Bounds on the spin states of a linear bridge between two e_g¹ ions

The cluster has five orbitals and four electrons, with model parameters in eV:
- ions A and B: orbitals z² and x²−y² at ε = −0.6; U = 5, J = 0.8
- ligand L: orbital z at ε = 0; no interaction
Each atom has Σ εᵢnᵢ + U Σ nᵢ↑nᵢ↓, plus Kanamori's (U − 5J/2)nᵢnⱼ − 2J Sᵢ·Sⱼ + J(c†ᵢ↑c†ᵢ↓cⱼ↓cⱼ↑ + h.c.) for each pair of its orbitals. The hopping −t Σσ (c†ᵢσ cⱼσ + h.c.) has t = 1.5 for A(z²)–L(z) and B(z²)–L(z).

E(S) is this finite model's lowest energy with total spin S, measured from −1.2 eV, the rounded minimum without hopping. Which spin is lowest, and how much of the Hilbert space does a proof need?

Bounds are rounded outwards (lower ones down, upper ones up, after a tiny safety margin that can shift even round values). Unless stated otherwise, differences and percentages come from the printed numbers, and those marked ≤ are rounded up.

Write n(s) for an atom with n electrons and spin s. The atomic multiplets used below are
- A and B: 1(1/2) at −0.6; 2(1) at 1.4; 2(0) at 3; 3(1/2) at 9.2
- L: 0 for any filling

Sort the states of spin S into classes by the multiplet on each atom, merging classes that differ by a symmetry of the bond pattern. If a state's parts have lengths xₖ, then ⟨H⟩ ≥ Σ fₖxₖ² − 2Σ τₖₗxₖxₗ, where fₖ is class k's atomic energy and τₖₗ, for l < k, is the norm of the hopping between two classes. So this comparison matrix's lowest eigenvalue bounds E(S) from below. H also conserves the parity of the electron count in each of {A(z²), L(z), B(z²)}, A(x²−y²) and B(x²−y²), so each parity sector can have its own matrix, and E(S) is at least the least of their bounds. Numerically a lowest state lies in (even, odd, odd) for S = 0 and 1. There the matrix has six classes for S = 0 and six classes for S = 1.

class | A L B | f | τ to earlier rows, S = 0 | τ to earlier rows, S = 1 | x² at the bound, S = 0 | true weight
1 | 1(1/2) 2(0) 1(1/2) | 0 | – | – | 0.568 | 0.568
2 | 2(1) 1(1/2) 1(1/2) | 2 | 2.60 to 1 | 2.60 to 1 | 0.333 | 0.333
3 | 2(0) 1(1/2) 1(1/2) | 3.6 | 1.50 to 1 | 1.50 to 1 | 0.050 | 0.050
4 | 2(1) 0(0) 2(1) | 4 | 2.12 to 2 | 2.12 to 2 | 0.036 | 0.036
5 | 2(1) 0(0) 2(0) | 5.6 | no such state | 1.50 to 2, 1.50 to 3 | – | –
6 | 2(0) 0(0) 2(0) | 7.2 | 2.12 to 3 | no such state | 0.002 | 0.002
7 | 3(1/2) 0(0) 1(1/2) | 9.8 | 1.84 to 2, 1.06 to 3 | 1.84 to 2, 1.06 to 3 | 0.011 | 0.011

With their entries unrounded, the matrices' lowest eigenvalues are at least −2.4326 and −2.5911. Next, keep all states below a cut in f. Alone they give an upper bound. Keeping their coupling to the rest, whose own block is replaced by floors from its comparison matrix, gives a lower bound. For S = 0 the cuts keep 4, 8, 27 and 43 of 50 states. The last row is a verified diagonalization, and the others took 0.2 s in all.

method | E(0) | E(1)
classes by charge alone | ≥ −3.143 | ≥ −3.075
classes by multiplet | ≥ −2.742 | ≥ −3.201
classes by multiplet and parity | ≥ −2.433 | ≥ −2.592
cut at 1 eV | [−2.433, 0.001] | [−2.592, 0.001]
cut at 3 eV | [−2.433, −1.783] | [−2.430, −1.783]
cut at 6 eV | [−2.433, −2.278] | [−2.421, −2.285]
cut at 10 eV | [−2.433, −2.432] | [−2.421, −2.420]
all states | [−2.4326, −2.4325] | [−2.4201, −2.4200]

For S = 0 the multiplet bound in the sector shown is tight to 10⁻⁶ eV before rounding. Finer classes needn't help: for S = 1, splitting the charge classes by multiplet lowers the bound. The ground state is a singlet, as the same diagonalization puts the spins not shown at or above 0.65 eV, and the triplet is 12.4 to 12.6 meV higher. Given its upper bound, the rows down to the cut at 3 eV already exclude the other spin shown. Comparing the bounds by multiplet and parity with each other would wrongly favour S = 1.

With every hopping scaled, the bound by multiplet and parity and a numerical eigenvector give these brackets.

factor | E(0) | E(1) | width/|E(0)|
0.25 | [−0.23435, −0.23434] | [−0.2376, −0.2338] | ≤0.01%
0.5 | [−0.81537, −0.81536] | [−0.846, −0.811] | ≤0.01%
1.5 | [−4.28713, −4.28712] | [−4.617, −4.269] | ≤0.01%
2 | [−6.24007, −6.24006] | [−6.753, −6.221] | ≤0.01%